The terms of spin 3/2 of g¹³ with contact repulsion: a test of Hund's first rule by pair counting

13 spin-½ fermions occupy the 18 states of one l = 4 shell, without spin–orbit coupling. With n_λ the number of pairs of orbital angular momentum λ,
H = 100 n₀ + 26 n₂ + 16 n₄ + 14 n₆ + 20 n₈,
scaled and rounded from a contact repulsion. Bound E, the lowest of the 78 terms of spin 3/2, and compare it with the term that Hund's rules pick.

Bounds are rounded outwards (lower ones down, upper ones up), and the distance to Hund's term up. Gaps and percentages come from the printed numbers.

Hund's term ⁶N occurs once and contains the determinant with m = 4, …, −4 up and m = 4, 3, 2, 1 down. That has n₀ = 4/9, n₁ = 13/3, n₂ = 20/9, n₃ ≈ 10.62, n₄ = 4, n₅ ≈ 17.57, n₆ = 52/9, n₇ ≈ 25.48 and n₈ = 68/9, so, from the unrounded numbers, E(⁶N) ≈ 398.222. Likewise m = 4, 3, 2, 1, 0, −1, −2, −3 up and m = 4, 3, 2, 1, 0 down is a ⁴T state with n₀ = 4/9, n₁ = 4, n₂ = 20/9, n₃ = 974/99, n₄ = 4, n₅ ≈ 16.50, n₆ = 58/9, n₇ ≈ 25.16 and n₈ = 169/18, so, from the unrounded numbers, E ≤ 444.23.

Minimizing ⟨H⟩ over mean n_λ ≥ 0, under conditions that every state obeys, bounds E from below. Of the 78 pairs, spin 3/2 makes Y = n₁ + n₃ + n₅ + n₇ = S(S + 1)/2 + 3·13·11/8 = 111/2 triplets. So E ≥ 315.00, at n₁ = 111/2 and n₆ = 45/2. The squares of the charge and spin multipoles of rank k ≤ 8 can't be negative: G_k = 13 + 2 Σ R_k n_λ ≥ 0 and G′_k = 39 + 2 (Σ_(λ odd) − 3 Σ_(λ even)) R_k n_λ ≥ 0, with the 6j symbol R_k = 9(−1)^λ{4 4 λ; 4 4 k}. The five holes form pairs too. In a channel of w = 2λ + 1 (singlet) or 3(2λ + 1) (triplet) states, reordering the operators counts h_λ = n_λ + w(1 − 2·13/18) ≥ 0 of them, so n₀ ≥ 4/9, n₁ ≥ 4, n₂ ≥ 20/9, n₃ ≥ 28/3, n₄ ≥ 4, n₅ ≥ 44/3, n₆ ≥ 52/9, n₇ ≥ 20 and n₈ ≥ 68/9. With v particles unpaired (the seniority), the quasi-spin Casimir gives n₀ = (13 − v)(7 − v)/36. The levels divide into 8 with v = 3 and 70 with v = 5, so n₀ ≤ 10/9.

Each step imposes the violated condition that raises the bound most. Only the closest runners-up are named, and bounds come from the unrounded minima.
1. Imposing n₈ ≥ 68/9 gives E ≥ 360.33, at n₁ = 111/2, n₆ = 269/18 and n₈ = 68/9. In its place, n₀ ≥ 4/9 would give 353.22, n₂ ≥ 20/9 would give 341.66 and n₄ ≥ 4 would give 323.00.
2. Imposing n₀ ≥ 4/9 gives E ≥ 398.55, at n₀ = 4/9, n₁ = 111/2, n₆ = 29/2 and n₈ = 68/9. In its place, n₂ ≥ 20/9 would give 387.00, n₄ ≥ 4 would give 368.33 and n₃ ≥ 28/3 would give no gain.
3. Imposing n₂ ≥ 20/9 gives E ≥ 425.22, at n₀ = 4/9, n₁ = 111/2, n₂ = 20/9, n₆ = 221/18 and n₈ = 68/9. In its place, n₄ ≥ 4 would give 406.55.
4. Imposing n₄ ≥ 4 gives E ≥ 433.22, at n₀ = 4/9, n₁ = 111/2, n₂ = 20/9, n₄ = 4, n₆ = 149/18 and n₈ = 68/9. In its place, n₃ ≥ 28/3 would give no gain.
5. Imposing n₃ ≥ 28/3 gains nothing, but moves the minimum to n₀ = 4/9, n₁ = 277/6, n₂ = 20/9, n₃ = 28/3, n₄ = 4, n₆ = 149/18 and n₈ = 68/9.
6. Imposing n₅ ≥ 44/3 gains nothing, but moves the minimum to n₀ = 4/9, n₁ = 63/2, n₂ = 20/9, n₃ = 28/3, n₄ = 4, n₅ = 44/3, n₆ = 149/18 and n₈ = 68/9.
7. Imposing n₇ ≥ 20 gains nothing, but moves the minimum to n₀ = 4/9, n₁ = 23/2, n₂ = 20/9, n₃ = 28/3, n₄ = 4, n₅ = 44/3, n₆ = 149/18, n₇ = 20 and n₈ = 68/9.
8. G₁ = 13 − (20 n₀ + 19 n₁ + 17 n₂ + 14 n₃ + 10 n₄ + 5 n₅ − n₆ − 8 n₇ − 16 n₈)/10 is −9 there. Imposing G₁ ≥ 0 gains nothing, but moves the minimum to n₀ = 4/9, n₁ = 71/14, n₂ = 20/9, n₃ = 28/3, n₄ = 4, n₅ = 443/21, n₆ = 149/18, n₇ = 20 and n₈ = 68/9.
9. G₂ = 13 + (1540 n₀ + 1309 n₁ + 883 n₂ + 334 n₃ − 230 n₄ − 665 n₅ − 791 n₆ − 392 n₇ + 784 n₈)/770 is −1.30 there. Imposing G₂ ≥ 0 gains nothing, but moves the minimum to n₀ = 4/9, n₁ ≈ 0.735, n₂ = 20/9, n₃ = 203/11, n₄ = 4, n₅ = 44/3, n₆ = 149/18, n₇ ≈ 21.64 and n₈ = 68/9.
10. Imposing n₁ ≥ 4 gains nothing, but moves the minimum to n₀ = 4/9, n₁ = 4, n₂ = 20/9, n₃ ≈ 12.22, n₄ = 4, n₅ ≈ 18.43, n₆ = 149/18, n₇ ≈ 20.84 and n₈ = 68/9.
Now all 26 hold. The linear program's multipliers give a certificate, in which no term after the first is negative in this sector. Using Σ n_λ = 78,
H = 3899/9 + 6 h₈ + 86 h₀ + 12 h₂ + 2 h₄ − 14 (Y − 111/2) ≥ 3899/9.

The best S = 3/2 vector in 90 determinants, with n_λ ≈ 0.44, 5.07, 2.22, 10.99, 4.23, 18.11, 8.05, 21.33, 7.56, gives E ≤ 433.68. Its excess of 0.46 over 433.22 comes from the certificate's terms (multiplier times value in the unrounded state), led by 2·0.227 for h₄ (99%). The other 1% is rounding. The linear program (6 ms) leaves a gap of 1.3% of 35.46, that vector's distance to ⁶N. For O cubic in the fermion operators, O†O + OO† ≥ 0 has no three-body part. These T1 and T2 conditions (0.1 s) don't change the figure.
So 34.99 ≤ E − E(⁶N) ≤ 35.46. The terms of spin 3/2 obey Hund's first rule, as is proved from step 2 on.

Lower and upper bounds on the lowest term of each spin, measured from ⁶N:
S | how many | linear program | + T1, T2 | at most
5/2 | 12 | 0.00 | 0.00 | 0.00
3/2 | 78 | 34.99 | 34.99 | 35.46
1/2 | 136 | 55.99 | 55.99 | 57.38
The ground state has S = 5/2, and a change of spin costs at least 34.99.